A sum of squares for a p-wave superconductor on two triangles that share a side

The c are fermion operators, and n = c†c. The number of particles is free. Enclose the lowest eigenvalue E₀ of
  (a) H = (c₂c₁ + c₃c₁ + c₃c₂ + c₄c₂ + c₄c₃ − 2c†₁c₂ + c†₁c₃ − c†₂c₃ − 2c†₂c₄ + c†₃c₄ + h.c.)
  (b) H = n₂ + n₃ + (c₂c₁ + c₃c₁ + c₃c₂ + c₄c₂ + c₄c₃ − c†₁c₂ − c†₁c₃ − c†₂c₃ − c†₂c₄ − c†₃c₄ + h.c.)

Bounds are rounded outwards (lower ones down, upper ones up). Unless stated otherwise, percentages come from the rounded numbers as printed.

(a) The aim is to write the energy as a constant plus squares A†A, whose means cannot be negative. H is unchanged by complex conjugation. Average the ground state over the group that this generates, and write ≃ between operators that then have equal means. Then H ≃ 2c₂c₁ + 2c₃c₁ + 2c₃c₂ + 2c₄c₂ + 2c₄c₃ − 4c†₁c₂ + 2c†₁c₃ − 2c†₂c₃ − 4c†₂c₄ + 2c†₃c₄. Take
  A₁ = 3c₁ − c₂ − 4c₃ − 4c₄ + 9c†₁ + 11c†₂ + 4c†₄
    A₁†A₁ = 218 − 72n₁ − 120n₂ + 16n₃ + (42c₂c₁ + 36c₃c₁ + 48c₄c₁ + 44c₃c₂ + 40c₄c₂ − 16c₄c₃ − 102c†₁c₂ − 12c†₁c₃ − 48c†₁c₄ + 4c†₂c₃ − 40c†₂c₄ + 16c†₃c₄ + h.c.) ≃ 218 − 72n₁ − 120n₂ + 16n₃ + 84c₂c₁ + 72c₃c₁ + 96c₄c₁ + 88c₃c₂ + 80c₄c₂ − 32c₄c₃ − 204c†₁c₂ − 24c†₁c₃ − 96c†₁c₄ + 8c†₂c₃ − 80c†₂c₄ + 32c†₃c₄
  A₂ = 2c₁ + 3c₂ − 3c₄ − 2c†₁ + c†₂ + 4c†₃
    A₂†A₂ = 21 + 8n₂ − 16n₃ + 9n₄ + (8c₂c₁ + 8c₃c₁ − 6c₄c₁ + 12c₃c₂ + 3c₄c₂ + 12c₄c₃ + 8c†₁c₂ + 8c†₁c₃ − 6c†₁c₄ − 4c†₂c₃ − 9c†₂c₄ + h.c.) ≃ 21 + 8n₂ − 16n₃ + 9n₄ + 16c₂c₁ + 16c₃c₁ − 12c₄c₁ + 24c₃c₂ + 6c₄c₂ + 24c₄c₃ + 16c†₁c₂ + 16c†₁c₃ − 12c†₁c₄ − 8c†₂c₃ − 18c†₂c₄
  A₃ = 6c₁ − 7c₂ + 5c₃ + 6c₄ + c†₃ − 2c†₄
    A₃†A₃ = 5 + 36n₁ + 49n₂ + 24n₃ + 32n₄ + (6c₃c₁ − 12c₄c₁ − 7c₃c₂ + 14c₄c₂ − 16c₄c₃ − 42c†₁c₂ + 30c†₁c₃ + 36c†₁c₄ − 35c†₂c₃ − 42c†₂c₄ + 32c†₃c₄ + h.c.) ≃ 5 + 36n₁ + 49n₂ + 24n₃ + 32n₄ + 12c₃c₁ − 24c₄c₁ − 14c₃c₂ + 28c₄c₂ − 32c₄c₃ − 84c†₁c₂ + 60c†₁c₃ + 72c†₁c₄ − 70c†₂c₃ − 84c†₂c₄ + 64c†₃c₄
Let W = A₁†A₁ + 4A₂†A₂ + 2A₃†A₃, and compare it with the energy term by term:
operator | coefficient in W | in 80H
c†₁c₂ | −204 + 4·16 + 2·(−84) = −308 | −320
c†₁c₃ | −24 + 4·16 + 2·60 = 160 | 160
c†₂c₃ | 8 + 4·(−8) + 2·(−70) = −164 | −160
c†₂c₄ | −80 + 4·(−18) + 2·(−84) = −320 | −320
c†₃c₄ | 32 + 2·64 = 160 | 160
c₂c₁ | 84 + 4·16 = 148 | 160
c₃c₁ | 72 + 4·16 + 2·12 = 160 | 160
c₃c₂ | 88 + 4·24 + 2·(−14) = 156 | 160
c₄c₂ | 80 + 4·6 + 2·28 = 160 | 160
c₄c₃ | −32 + 4·24 + 2·(−32) = 0 | 160
n₁ | −72 + 2·36 = 0 | 0
c†₁c₄ | −96 + 4·(−12) + 2·72 = 0 | 0
c₄c₁ | 96 + 4·(−12) + 2·(−24) = 0 | 0
n₂ | −120 + 4·8 + 2·49 = 10 | 0
n₃ | 16 + 4·(−16) + 2·24 = 0 | 0
n₄ | 4·9 + 2·32 = 100 | 0
1 | 218 + 4·21 + 2·5 = 312 | 0
So 80H ≃ W − 312 − 10n₂ − 100n₄ + 12c₂c₁ + 4c₃c₂ + 160c₄c₃ − 12c†₁c₂ + 4c†₂c₃. As ⟨W⟩ ≥ 0 and products of n's have means in [0, 1] and the other terms in [−½, ½], E₀ ≥ (−312 − 10 − 100 − 6 − 2 − 80 − 6 − 2)/80 = −6.475.

For an upper bound, take the state (unnormalized; a ket lists its sites' occupations, and its own creation operators stand in the order of those sites):
  4|1000⟩ + 5|0100⟩ − 3|0010⟩ + 6|0001⟩ + 4|1110⟩ − 5|1101⟩ − 7|1011⟩ − 6|0111⟩ on sites 1, 2, 3 and 4, with ⟨c†₁c₂⟩ = 31/106, ⟨c†₁c₃⟩ = ⟨c₂c₁⟩ = −21/106, ⟨c†₂c₃⟩ = 5/53, ⟨c†₂c₄⟩ = 29/106, ⟨c†₃c₄⟩ = ⟨c₄c₂⟩ = −19/106, ⟨c₃c₁⟩ = −31/106, ⟨c₃c₂⟩ = −5/53, ⟨c₄c₃⟩ = −29/106
This gives −4·(31/106) + 2·(−21/106) − 2·(5/53) − 4·(29/106) + 2·(−19/106) = −170/53 from the hopping and 2·(−21/106) + 2·(−31/106) + 2·(−5/53) + 2·(−19/106) + 2·(−29/106) = −110/53 from the pairing. So ⟨H⟩ = −280/53 ≤ −5.2830.

Hence −6.475 ≤ E₀ ≤ −5.2830, a gap of 23% of the energy that the trial state gains by hopping and pairing (5.283). Numerically (uncertified) E₀ ≈ −5.2904, so the lower bound has over 99% of the slack. Of the unrounded lower bound's slack in the ground state, in shares rounded to add up, the squares in turn hold 1%, 3%, 8%, and the leftover terms 88%.

(b) Average as before. Then H ≃ n₂ + n₃ + 2c₂c₁ + 2c₃c₁ + 2c₃c₂ + 2c₄c₂ + 2c₄c₃ − 2c†₁c₂ − 2c†₁c₃ − 2c†₂c₃ − 2c†₂c₄ − 2c†₃c₄. Take
  A₁ = 6c₁ − 7c₃ − 2c₄ + 6c†₁ + 7c†₂ + 7c†₃ + 2c†₄
    A₁†A₁ = 138 − 49n₂ + (42c₂c₁ + 84c₃c₁ + 24c₄c₁ + 49c₃c₂ + 14c₄c₂ − 42c†₁c₂ − 84c†₁c₃ − 24c†₁c₄ − 49c†₂c₃ − 14c†₂c₄ + h.c.) ≃ 138 − 49n₂ + 84c₂c₁ + 168c₃c₁ + 48c₄c₁ + 98c₃c₂ + 28c₄c₂ − 84c†₁c₂ − 168c†₁c₃ − 48c†₁c₄ − 98c†₂c₃ − 28c†₂c₄
  A₂ = 6c₃ − 4c₄ + c†₂ + 2c†₃ + 4c†₄
    A₂†A₂ = 21 − n₂ + 32n₃ − (6c₃c₂ − 4c₄c₂ − 32c₄c₃ + 2c†₂c₃ + 4c†₂c₄ + 32c†₃c₄ + h.c.) ≃ 21 − n₂ + 32n₃ − 12c₃c₂ + 8c₄c₂ + 64c₄c₃ − 4c†₂c₃ − 8c†₂c₄ − 64c†₃c₄
  A₃ = 3c₁ − 11c₂ + c₃ + 4c₄ + 3c†₁ − c†₂ − 3c†₃ − 4c†₄
    A₃†A₃ = 35 + 120n₂ − 8n₃ + (30c₂c₁ − 12c₃c₁ − 24c₄c₁ + 34c₃c₂ + 48c₄c₂ + 8c₄c₃ − 30c†₁c₂ + 12c†₁c₃ + 24c†₁c₄ − 14c†₂c₃ − 48c†₂c₄ − 8c†₃c₄ + h.c.) ≃ 35 + 120n₂ − 8n₃ + 60c₂c₁ − 24c₃c₁ − 48c₄c₁ + 68c₃c₂ + 96c₄c₂ + 16c₄c₃ − 60c†₁c₂ + 24c†₁c₃ + 48c†₁c₄ − 28c†₂c₃ − 96c†₂c₄ − 16c†₃c₄
Let W = A₁†A₁ + 2A₂†A₂ + A₃†A₃:
operator | in W | in 72H
c†₁c₂ | −84 − 60 = −144 | −144
c†₁c₃ | −168 + 24 = −144 | −144
c†₂c₃ | −98 + 2·(−4) − 28 = −134 | −144
c†₂c₄ | −28 + 2·(−8) − 96 = −140 | −144
c†₃c₄ | 2·(−64) − 16 = −144 | −144
c₂c₁ | 84 + 60 = 144 | 144
c₃c₁ | 168 − 24 = 144 | 144
c₃c₂ | 98 + 2·(−12) + 68 = 142 | 144
c₄c₂ | 28 + 2·8 + 96 = 140 | 144
c₄c₃ | 2·64 + 16 = 144 | 144
n₂ | −49 + 2·(−1) + 120 = 69 | 72
n₃ | 2·32 − 8 = 56 | 72
c†₁c₄ | −48 + 48 = 0 | 0
c₄c₁ | 48 − 48 = 0 | 0
1 | 138 + 2·21 + 35 = 215 | 0
So 72H ≃ W − 215 + 3n₂ + 16n₃ + 2c₃c₂ + 4c₄c₂ − 10c†₂c₃ − 4c†₂c₄. Thus E₀ ≥ (−215 − 1 − 2 − 5 − 2)/72 = −25/8 = −3.125.

For an upper bound, take the state:
  6|1000⟩ + 4|0100⟩ + 4|0010⟩ + 6|0001⟩ − |1110⟩ − 4|1101⟩ − 4|1011⟩ − |0111⟩ on sites 1, 2, 3 and 4, with ⟨c†₁c₂⟩ = ⟨c†₃c₄⟩ = 14/69, ⟨c†₁c₃⟩ = ⟨c†₂c₄⟩ = 10/69, ⟨c†₂c₃⟩ = 16/69, ⟨c₂c₁⟩ = ⟨c₄c₃⟩ = −14/69, ⟨c₃c₁⟩ = ⟨c₄c₂⟩ = −10/69, ⟨c₃c₂⟩ = −2/23, ⟨n₂⟩ = ⟨n₃⟩ = 17/69
This gives −4·(14/69) − 4·(10/69) − 2·(16/69) = −128/69 from the hopping, 4·(−14/69) + 4·(−10/69) + 2·(−2/23) = −36/23 from the pairing and 2·(17/69) = 34/69 from the site terms. So ⟨H⟩ = −202/69 ≤ −2.9275.

Hence −3.125 ≤ E₀ ≤ −2.9275, a gap of 5.8% of the energy that the trial state gains by hopping and pairing (3.420). Numerically E₀ ≈ −2.9316, so the lower bound has 98% of the slack. The squares hold 13%, 6%, under 1%, and the leftover terms 81%.